7 repelling beads joined by 8 springs

Classical beads a to g move in three dimensions. Each of the springs ab, ae, bc, cd, ce, cf, cg, fg has the energy r²/2, and each of the 21 pairs of beads adds −ln r, r being their distance. Springs can cross. Enclose the lowest energy E₀.

Bounds are rounded outwards (lower ones down, upper ones up), the best c down, and energies in other dimensions up. Unless stated otherwise, gaps come from the printed bounds.

For any w > 0, −ln r ≥ m(w) − wr²/2 with m = (1 + ln w)/2, and equality at w = 1/r². Giving each pair a weight w leaves Σ m(w) plus a quadratic form in the positions, with the matrix Ω = L − L(w), where L is the springs' graph Laplacian and L(w) that of the weights. So Ω ⪰ 0 proves E₀ ≥ Σ m(w).

Equal weights. The degrees are 2, 2, 5, 1, 2, 2, 2, and det(λ − L) = λ(λ − 1)(λ − 2)(λ − 3)(λ³ − 10λ² + 26λ − 14). Its lowest nonzero root, 0.7269, must cover the eigenvalue 7w of L(w), so w = 0.1038 (rounded down) and E₀ ≥ −13.29.

Paths. There are 8, 10, 3 pairs at graph distances D = 1, 2, 3. Try w = c/D². By Cauchy–Schwarz a pair's r² is at most D times the sum of r² along a shortest path, so it loads each spring there by c/D, shared equally among such paths. The loads, divided by c, are
bc ce: 1 + 4/2 + (3/2)/3 = 3.5
cd: 1 + 4/2 + 1/3 = 3.3333
cf cg: 1 + 3/2 + 1/3 = 2.8333
ab ae: 1 + 1/2 + (3/2)/3 = 2
fg: 1
Loads up to 1 keep Ω ⪰ 0, so c ≈ 0.2857. The unrounded c gives m ≈ −0.1264, −0.8195, −1.2250 and E₀ ≥ −12.89. Testing Ω directly allows c = 0.3735, for −10.07.

Free weights. E is convex in the Gram matrix of the beads, so its minimum in 6 dimensions is easy to find, and its unrounded distances give the best w, here rounded down.
pairs | D | r | w | m | r in 3D
ab ae | 1 | 1.348 | 0.55 | 0.2011 | 1.35
bc ce | 1 | 1.941 | 0.265 | −0.1640 | 1.94
cd | 1 | 1.846 | 0.293 | −0.1138 | 1.85
cf cg | 1 | 1.665 | 0.36 | −0.0108 | 1.67
fg | 1 | 0.940 | 1.13 | 0.5611 | 0.94
ac | 2 | 2.919 | 0.117 | −0.5728 | 2.92
bd de | 2 | 3.202 | 0.0975 | −0.6640 | 3.20
be | 2 | 1.483 | 0.454 | 0.1052 | 1.48
bf bg ef eg | 2 | 3.356 | 0.0887 | −0.7112 | 3.25–3.46
df dg | 2 | 2.620 | 0.145 | −0.4655 | 2.62
ad | 3 | 4.116 | 0.059 | −0.9151 | 4.12
af ag | 3 | 4.357 | 0.0526 | −0.9725 | 4.36
Ω has the diagonal 0.619, 0.456, 3.34, 0.163, 0.456, 0.135, 0.135, and exact elimination finds only the positive pivots 0.619, 0.129, 0.04, 0.002, 0.001, 0.003. So E₀ ≥ −7.932. Weights of 14 digits (<0.01 s) give −7.9148, and with the best of 150 descents in 3D,
−7.9148 ≤ E₀ ≤ −7.9109.

Relative to the spring energy, which the virial theorem fixes at 10.5, the gap is 51% with equal weights, 47% with paths, 21% with the best c and 0.037% with free weights. The relaxed optimum spans 4 dimensions (numerically), with Σx² = 17.9, 4.22, 1.10, 0.442 along its principal axes. The trial has Σx² = 18.0, 4.21, 1.53. Of the gap, from unrounded values, under 0.1% is the quadratic form Ω, and the tangents lose over 99.9%, led by the row of bf (99.2%). The best energies found in 1D (−5.4782) and in 2D (−7.8284) obey the same bound.